Order of two Bloch levels at Γ in a rectangular lattice with plane group pm

A particle in the infinite continuum has H = −∇² + V, with

V = 0.1 C₁ − 0.05 C₂ − 0.1 C₃
C₁ = cos y
C₂ = cos x
C₃ = cos x sin y

The coordinates are the phases bᵢ·r of the cell's reciprocal basis, so ∇² = ∂x² + 0.5∂y², with energies in units of ħ²b₁²/2m. Reciprocal vectors G = (h, j) have integer entries, and |G|² = h² + 0.5j².

At Bloch vector k = (0, 0), sector A is odd under (x, y) → (−x, y). Sector B is even under (−x, y). Bound their lowest levels, E_A and E_B, and Δ = E_B − E_A.

Bounds and percentage ranges are rounded outwards (lower limits down, upper ones up). Percentages and bounds on Δ come from the printed numbers.

Term by term V ≥ −(0.1×1 + 0.05×1 + 0.1×1) = −0.25, and subdividing the cell proves V ≥ v = −0.192.

Sector A has symmetrized waves of kinetic energy 1, 1.5, 1.5, …, of which seven are needed.

function | kinetic energy t | mean square
f₁ = sin x | 1 | 1/2
f₂ = sin x cos y | 1.5 | 1/4
f₃ = sin x cos 2y | 3 | 1/4
f₄ = sin 2x | 4 | 1/2
f₅ = sin 2x sin y | 4.5 | 1/4
f₆ = sin 2x cos y | 4.5 | 1/4
f₇ = sin 2x sin 2y | 6 | 1/4

C₁f₁ = f₂
C₂f₁ = (1/2) f₄
C₃f₁ = (1/2) f₅
Vf₁ = 0.1 f₂ − 0.025 f₄ − 0.05 f₅
C₁f₂ = (1/2) f₁ + (1/2) f₃
C₂f₂ = (1/2) f₆
C₃f₂ = (1/4) f₇
Vf₂ = 0.05 f₁ + 0.05 f₃ − 0.025 f₆ − 0.025 f₇

So f₁ has energy θ = 1, and squared couplings (after normalization) w₂ = 0.1²/2 = 0.005, w₄ = 0.025² = 0.000625 and w₅ = 0.05²/2 = 0.00125. Orthogonal to f₁ and f₂, H ≥ t + v ≥ 1.5 − 0.192 = 1.308. So E = 0.9895 is a lower bound if the Schur complement of H − E on f₁ and f₂ is nonnegative. Each other function lowers that by at most the product of its couplings over t + v − E, which leaves 1/2 × [[a, b], [b, c]], with
a = 0.0105 − 0.000625/2.8185 − 0.00125/3.3185 ≥ 0.0099
c = 0.25525 − 0.00125/1.8185 − 0.0003125/3.3185 − 0.0003125/4.8185 ≥ 0.2544
b = 0.05
As a > 0 and ac ≥ b², E_A ≥ 0.9895. From above, f₁ + u f₂ has energy (1 + 0.1 u + 0.75 u²)/(1 + 0.5 u²), and u = −0.2 gives E_A ≤ 0.9902.

Sector B starts at t = 0, 0.5, 0.5, …, of which seven are needed.

function | t | mean square
g₁ = 1 | 0 | 1
g₂ = cos y | 0.5 | 1/2
g₃ = cos x | 1 | 1/2
g₄ = cos x cos y | 1.5 | 1/4
g₅ = cos x sin y | 1.5 | 1/4
g₆ = cos 2y | 2 | 1/2
g₇ = cos x sin 2y | 3 | 1/4

C₁g₁ = g₂
C₂g₁ = g₃
C₃g₁ = g₅
Vg₁ = 0.1 g₂ − 0.05 g₃ − 0.1 g₅
C₁g₂ = (1/2) g₁ + (1/2) g₆
C₂g₂ = g₄
C₃g₂ = (1/2) g₇
Vg₂ = 0.05 g₁ − 0.05 g₄ + 0.05 g₆ − 0.05 g₇

Here θ = 0, and w₂ = 0.1²/2 = 0.005, w₃ = 0.05²/2 = 0.00125 and w₅ = 0.1²/4 = 0.0025. Keeping g₁ and g₂, with E = −0.0133 below 0.5 − 0.192:
a = 0.0133 − 0.00125/0.8213 − 0.0025/1.3213 ≥ 0.00988
c = 0.25665 − 0.000625/1.3213 − 0.00125/1.8213 − 0.000625/2.8213 ≥ 0.25526
b = 0.05
As a > 0 and ac ≥ b², E_B ≥ −0.0133. From above, g₁ + u g₂ has energy (0.1 u + 0.25 u²)/(1 + 0.5 u²), and u = −0.2 gives E_B ≤ −0.0098.

So far −1.0035 ≤ Δ ≤ −0.9993, which already puts B lower. Now let P project on a sector's n functions of least kinetic energy, listed above or not. Ritz's upper bound ignores the rest. Schur's lower bound keeps the couplings to them, but lowers V to −0.192 among them. Aronszajn's lowers W = V + 0.192 ≥ 0 to WP(PWP)⁻¹PW, and also bounds the second level, which Temple's inequality needs.

sector | n | Ritz (upper) | Schur | Aronszajn | Temple | (upper − best lower)/splitting | time
A | 1 | 1.000 | 0.983 | 0.985 | 0.977 | 1.5% | 3 ms
A | 3 | 0.99020 | 0.98957 | 0.98957 | 0.98642 | 0.063% | 3 ms
A | 8 | 0.9896124 | 0.9896090 | 0.9896090 | 0.9895803 | 0.00034% | 3 ms
B | 1 | 0.000 | −0.019 | −0.018 | −0.029 | 1.8% | 4 ms
B | 3 | −0.0098 | −0.0133 | −0.0131 | −0.0174 | 0.33% | 3 ms
B | 8 | −0.012708 | −0.012726 | −0.012726 | −0.012811 | 0.0018% | 3 ms

Hence −1.0023384 ≤ Δ ≤ −1.0023170, and B is lower. Among all the levels at this k (uncertified), E_A is band 4 and E_B is band 1.

First-order perturbation theory gives Δ = −1. Second order gives 1 − 0.005/0.5 − 0.000625/3 − 0.00125/3.5 ≈ 0.989435 for A, which is provably too low, by 0.017% to 0.018% of |Δ|. For B it gives 0 − 0.005/0.5 − 0.00125/1 − 0.0025/1.5 ≈ −0.012917, which is provably too low, by 0.019% to 0.021% of |Δ|.

Against E_A ≈ 0.9896091 (from a more precise calculation), at n = 3 the Ritz value, 0.9901924, is 0.0005833 too high and the Schur bound, 0.9895725, is 0.0000366 too low. The omitted part of the state has mean kinetic energy 4.2 and mean potential −0.004 (uncertified), where the bound assumes −0.192. Giving every omitted function the least of their kinetic energies, 3, makes the Schur bound 0.9891401, which multiplies its error by 13. Using the floor −0.25 instead makes the Schur bound 0.9895604, which multiplies its error by 1.3.